Borromean windows of AABC and its parts, in soft-core wells

Particles move in the three-dimensional continuum at zero total momentum, with H = Σkᵢpᵢ² + gΣxᵢⱼ v(rᵢⱼ), p = −i∇ and v(r) = exp(−(r/0.5)²) − exp(−r²). Here k = ħ²/2m is 1/10 for A, 1/3 for B and 1 for C, and x is 0.23 for AA, 1 for AB, 2.2 for AC and 3.1 for BC. Like particles are bosons. For AAB, AAC, ABC and AABC, numbered as written, bound the critical g above which H has negative spectrum. Which can be bound while none of their parts is?

Bounds are rounded outwards (lower ones down, upper ones up), which can only narrow a proved window. The table's ratios come from the printed bounds, and are also rounded outwards.

Counting nodes at zero energy shows that p² + gv first binds at g₀ ∈ [3.3324, 3.3325]. So a pair binds at g₀(kᵢ + kⱼ)/x, which is in [2.897, 2.898] for AA, [1.444, 1.445] for AB, [1.666, 1.667] for AC and [1.433, 1.434] for BC.
If the kinetic energy T is at least Σaᵢⱼpᵢⱼ², with each pᵢⱼ conjugate to rᵢⱼ, then H ≥ 0 for g ≤ g₀ min(a/x). The naive shares (kᵢ + kⱼ)/(number of bodies − 1) drop each pair's overall motion, and Hall and Post's (kᵢ + kⱼ)(mᵢ + mⱼ)/Σm do not. Better still, take a simplex with squared edges Dᵢⱼ, put (Dⱼₗ − Dᵢₗ)/2Dᵢⱼ of each spectator's pₗ into pᵢⱼ, match T whenever pᵢ = −pⱼ and the rest vanish, and tune D until a is nearly proportional to x. Shares and their equations are exact rationals, used unrounded, and decimals of a/x are rounded down. In the other direction, a trial state has negative energy above g = ⟨T⟩/⟨−Σxv⟩.

AAB. For AA and AB, the naive a/x = (10/23, 0.2166) gives 0.721, and Hall and Post's (0.7561, 0.2449) gives 0.816. Edges D₁₂ = 25 and D₁₃ = 28 give p₁₂ = (p₁ − p₂)/2 and p₁₃ = (p₁ − p₃)/2 + (3/56)p₂. Matching needs
a₁₂ + 0.3986 a₁₃ ≈ 0.2
(1/4) a₁₂ + 1.3064 a₁₃ ≈ 0.4333
so T ≈ 0.07339 p₁₂² + 0.3176 (p₁₃² + p₂₃²). Now a/x ≥ (0.3190, 0.3176), and nothing binds up to 1.058. A Gaussian with ⟨r²⟩ ≈ (3.35, 3.72) has ⟨T⟩ ≤ 0.4336 and ⟨Σxv⟩ ≤ −0.2848, so its energy is negative from g = 1.523.

AAC. For AA and AC, the naive a/x = (10/23, 1/4) gives 0.833, and Hall and Post's (0.8281, 11/42) gives 0.872. Edges D₁₂ = 17 and D₁₃ = 29 give p₁₂ = (p₁ − p₂)/2 and p₁₃ = (p₁ − p₃)/2 + (6/29)p₂. Matching needs
a₁₂ + 0.1718 a₁₃ ≈ 0.2
(1/4) a₁₂ + 1.4997 a₁₃ ≈ 1.1
so T ≈ 0.07616 p₁₂² + 0.7208 (p₁₃² + p₂₃²). Now a/x ≥ (0.3311, 0.3276), and nothing binds up to 1.091. A Gaussian with ⟨r²⟩ ≈ (2.37, 3.83) has ⟨T⟩ ≤ 0.9209 and ⟨Σxv⟩ ≤ −0.5843, so its energy is negative from g = 1.577.

ABC. For AB, AC and BC, the naive a/x = (0.2166, 1/4, 0.2150) gives 0.716, and Hall and Post's (0.4023, 11/28, 0.1228) gives only 0.409. Edges D₁₂ = 30, D₁₃ = 48 and D₂₃ = 52 give p₁₂ = (p₁ − p₂)/2 + (1/15)p₃, p₁₃ = (p₁ − p₃)/2 + (11/48)p₂ and p₂₃ = (p₂ − p₃)/2 + (9/52)p₁. Matching needs
a₁₂ + 0.0734 a₁₃ + 0.1069 a₂₃ ≈ 0.4333
0.1878 a₁₂ + a₁₃ + 0.4530 a₂₃ ≈ 1.1
0.3211 a₁₂ + 0.5317 a₁₃ + a₂₃ ≈ 1.333
so T ≈ 0.2903 p₁₂² + 0.6371 p₁₃² + 0.9014 p₂₃². Now a/x ≥ (0.2902, 0.2896, 0.2907), and nothing binds up to 0.965. A Gaussian with ⟨r²⟩ ≈ (2.69, 3.90, 4.17) has ⟨T⟩ ≤ 1.100 and ⟨Σxv⟩ ≤ −0.7852, so its energy is negative from g = 1.401.

AABC. For AA, AB, AC and BC, the naive a/x = (0.2898, 0.1444, 1/6, 0.1433) gives 0.477, and Hall and Post's (0.7246, 0.2347, 11/48, 0.07168) gives only 0.238. Edges D₁₂ = 43, D₁₃ = 52, D₁₄ = 79 and D₃₄ = 86 give p₁₂ = (p₁ − p₂)/2, p₁₃ = (p₁ − p₃)/2 + (9/104)p₂ + (7/104)p₄, p₁₄ = (p₁ − p₄)/2 + (18/79)p₂ + (17/79)p₃ and p₃₄ = (p₃ − p₄)/2 + (27/172)(p₁ + p₂). Matching needs
a₁₂ + 0.3419 a₁₃ + 0.1481 a₁₄ ≈ 0.2
(1/4) a₁₂ + 1.3440 a₁₃ + 0.0813 a₁₄ + 0.1177 a₃₄ ≈ 0.4333
(1/4) a₁₂ + 0.1876 a₁₃ + 1.5298 a₁₄ + 0.4316 a₃₄ ≈ 1.1
0.6437 a₁₃ + 1.0230 a₁₄ + a₃₄ ≈ 1.333
so T ≈ 0.05140 p₁₂² + 0.2229 (p₁₃² + p₂₃²) + 0.4887 (p₁₄² + p₂₄²) + 0.6900 p₃₄². Now a/x ≥ (0.2234, 0.2228, 0.2221, 0.2225), and nothing binds up to 0.740. A Gaussian with ⟨r²⟩ ≈ (2.40, 2.90, 4.03, 4.37) has ⟨T⟩ ≤ 1.298 and ⟨Σxv⟩ ≤ −1.208, so its energy is negative from g = 1.075.

Sums of correlated Gaussians (their number and time in brackets) give upper bounds. The last column is the critical g relative to the g at which one of the cluster's pairs first binds, so it is at most 1.
cluster | critical g ≥ | ≤, small basis | ≤, large basis | ratio
AAB | 1.058 | 1.256 (8, 0.2 s) | 1.250 (32, 1 s) | [0.732, 0.866]
AAC | 1.091 | 1.304 (8, 0.1 s) | 1.299 (32, 1.1 s) | [0.654, 0.780]
ABC | 0.965 | 1.162 (8, 0.09 s) | 1.152 (32, 0.6 s) | [0.672, 0.804]
AABC | 0.740 | 0.937 (10, 0.3 s) | 0.932 (48, 4.5 s) | [0.516, 0.651]
AAB is bound with no bound part for 1.250 < g ≤ 1.444. AAC is bound with no bound part for 1.299 < g ≤ 1.666. ABC is bound with no bound part for 1.152 < g ≤ 1.433. AABC is bound with no bound part for 0.932 < g ≤ 0.965.